Gap of the AKLT model on a decorated honeycomb lattice

Put a spin 3/2 on each vertex of degree 3 of the honeycomb lattice (the hubs), and 1 spin 1 along each edge. H sums, over neighbouring pairs, the projector on their highest total spin. Its unique ground state Ω has one spin-½ singlet on each bond. Bound the gap Δ on all large tori.

All bounds and ranges are rounded outwards (lower limits down, upper ones up).

A star is a hub with ℓ sites on each leg. Its zero-energy states are labelled by a free spin ½ at the end of each leg. Their Gram matrix is the hub's symmetrizer, with each site multiplying its leg's σᶻ by −1/3 and σˣ, σʸ by −1/3. Normalized to mean 1, it has the eigenvalues
ℓ = 1: 8/9 (×4), 10/9 (×4)

Neighbouring stars share 2ℓ − 1 sites. Let δ be the cosine of the least nonzero angle between their zero-energy spaces, which such Gram matrices determine. The projectors P on the stars' excited states obey {P,P′} ≥ −δ(P + P′), and other pairs commute. So ΣP has a gap of at least 1 − 3δ:
ℓ | shared sites b | (1/3)ᵇ, for comparison | δ ≤ | 1 − 3δ ≥ | seconds
1 | 1 | 0.333 | 0.478 | −0.434 | 0.04

Upper bound. Act on Ω with Σ(−1)ⁱuᵢOᵢ over the spins 1 of one edge, which by symmetry gives a state orthogonal to it. On that edge and its two hubs, Ω is an unknown mixture within 9 zero-energy states, so the trial energy lies between the extreme eigenvalues of a problem of that size:
O | u | trial energy
Sᶻ | 1 | 0.299 to 0.901
S⁺ | 1 | 0.299 to 0.901

So Δ ≤ 0.901, and these stars overlap too little to prove a gap.